A quantum dot of eleven unit cubes in two layers

Layer 1:
· · A ·
B C D ·
E F G H

Layer 2:
· · · ·
I J · ·
K · · ·

Layers are stacked along z, with x to the right and y up the page. Bound the lowest eigenvalue λ of the continuum −∇² in the union of A to K, with ψ = 0 on its surface. How much does λ rise when one cube is removed?

Bounds, including those on each rise, are rounded outwards (lower ones down, upper ones up). Gaps and rises come from the printed bounds.

Enlarging the dot lowers λ, so the enclosing 4×3×2 box gives λ ≥ π²(1/16 + 1/9 + 1/4) ≥ 4.180. The ball of the same volume 11, with a radius just under 1.3797, lies lower too (Faber–Krahn), so λ ≥ π²/1.3797² ≥ 5.184. Along a wall-to-wall chord of length ℓ, the kinetic energy is at least π²/ℓ² per unit probability. Summed over the axis-parallel chords through a point, 1/ℓ² is 1/16 + 1/4 + 1/4 = 9/16 in E; 1/9 + 1/4 + 1/4 = 11/18 in B and C; 1/4 + 1/4 + 1/4 = 3/4 in I; 1/16 + 1/9 + 1 = 169/144 in G; 1/9 + 1/9 + 1 = 11/9 in D; 1/16 + 1/4 + 1 = 21/16 in F; and no less in A, H, J and K. So λ ≥ 9π²/16 ≥ 5.551.

A plane section, which costs at least its own lowest level (certified separately), can replace two of the chords. Each cube then pays for its section and for the chord normal to it.

normal | sections and their lower bounds | a cheapest cube | λ ≥
x | BEIK 4.93; CFJ 9.58; ADG 10.96; H 19.73 | E: 4.93 + π²/16 | 5.54
y | BCDIJ 4.69; EFGHK 9.31; A 19.73 | D: 4.69 + π²/9 | 5.78
z | ABCDEFGH 3.40; IJK 9.58 | B: 3.40 + π²/4 | 5.86

The inscribed 3×2×1 box BCDEFG gives λ ≤ 49π²/36 ≤ 13.44. A better trial state mixes the normalized ground states of four boxes, each extended by zero: u₁ on BCDEFG (3×2×1, level 13.44), u₂ on BCIJ (2×1×2, level 14.81), u₃ on BEIK (1×2×2, level 14.81) and u₄ on EFGH (4×1×1, level 20.36). Where they overlap, (∫uᵢuⱼ, ∫∇uᵢ·∇uⱼ) is (0.291, 1.77) for u₁u₂; (0.214, 1.30) for u₁u₃; (0.535, 6.92) for u₁u₄; (0.360, 2.67) for u₂u₃; (0.0865, 0.480) for u₃u₄. These are rounded to the safe side, and ψ = 10u₁ + 8u₂ + 7u₃ − u₄ has ∫ψ² ≥ 318.929 and ∫|∇ψ|² ≤ 3657.01, so λ ≤ 11.47.

Hersch's method gives each shared face its own number p, and adds p∫ψ² over that face to the energy on one side and −p∫ψ² on the other, which changes nothing in total. Each cube then separates into intervals with these Robin coefficients at their ends (∞ at walls), and λ is at least the lowest cube's level. The table gives each interval's two coefficients and its ground state, with rounded constants and coordinates measured within the cube, and adds up the exact levels, each rounded down.

cube | x ends: ground state | y | z | level ≥
A | (∞, ∞): sin(πx) | (−3.2, ∞): sinh(3.19(1−y)) | (∞, ∞): sin(πz) | 9.86 − 10.18 + 9.86 = 9.54
B | (∞, 0.2): sin(1.69x) | (0.5, ∞): sin(1.84(1−y)) | (∞, 0.4): sin(1.79z) | 2.85 + 3.37 + 3.20 = 9.42
C | (−0.2, 1.7): sin(0.871(1−x) + 0.47) | (1, ∞): sin(2.03(1−y)) | (∞, 1.4): sin(2.15z) | 0.75 + 4.11 + 4.61 = 9.47
D | (−1.7, ∞): sinh(1.55(1−x)) | (0.5, 3.2): sin(1.47(1−y) + 0.43) | (∞, ∞): sin(πz) | −2.42 + 2.15 + 9.86 = 9.59
E | (∞, 0.8): sin(1.96x) | (∞, −0.5): sin(1.17y) | (∞, 1.1): sin(2.06z) | 3.83 + 1.35 + 4.24 = 9.42
F | (−0.8, 1.4): sinh(0.660(1−x) + 0.51) | (∞, −1): y | (∞, ∞): sin(πz) | −0.44 + 9.86 = 9.42
G | (−1.4, 3.2): sinh(1.32(1−x) + 0.44) | (∞, −0.5): sin(1.17y) | (∞, ∞): sin(πz) | −1.75 + 1.35 + 9.86 = 9.46
H | (−3.2, ∞): sinh(3.19(1−x)) | (∞, ∞): sin(πy) | (∞, ∞): sin(πz) | −10.18 + 9.86 + 9.86 = 9.54
I | (∞, 0.7): sin(1.92x) | (1, ∞): sin(2.03(1−y)) | (−0.4, ∞): sin(1.26(1−z)) | 3.68 + 4.11 + 1.59 = 9.38
J | (−0.7, ∞): sin(0.921(1−x)) | (∞, ∞): sin(πy) | (−1.4, ∞): sinh(1.14(1−z)) | 0.84 + 9.86 − 1.31 = 9.39
K | (∞, ∞): sin(πx) | (∞, −1): y | (−1.1, ∞): sinh(0.553(1−z)) | 9.86 − 0.31 = 9.55

Hence λ ≥ 9.38, set by I, which beats the planes' 5.86. Subdividing tightens this. Each row below uses the optimal p on its grid for the lower bound, and Rayleigh–Ritz with piecewise triquadratic functions for the upper one. Graded parts grow as 1:3:5 from both ends.

parts per side | numbers p | functions | lower | upper | gap/upper | time
1 | 14 | 29 | 9.45 | 10.64 | 11% | 8 ms
2 equal | 188 | 435 | 9.70 | 10.40 | 6.7% | 30 ms
4 equal | 1808 | 4487 | 9.97 | 10.32 | 3.4% | 0.3 s
4 graded | 1808 | 4487 | 10.06 | 10.29 | 2.2% | 0.6 s
6 graded | 6444 | 16379 | 10.15 | 10.28 | 1.3% | 3.0 s

Removing a cube can only raise λ. The same method encloses the new level, here for seven of the cubes, favouring the well-occupied ones, beside the (uncertified) probability that each held before. Rises are measured from [10.15, 10.28].

removed | probability | lower | upper | rise
A | <0.1% | 10.07 | 10.30 | at most 1.5%
B | 26% | 13.28 | 13.53 | 29% to 34%
C | 23% | 13.30 | 13.55 | 29% to 34%
D, which cuts off A | 1.5% | 10.30 | 10.53 | 0.19% to 3.8%
E | 15% | 12.27 | 12.56 | 19% to 24%
I | 14% | 12.06 | 12.29 | 17% to 22%
J | 6.4% | 11.69 | 11.88 | 13% to 18%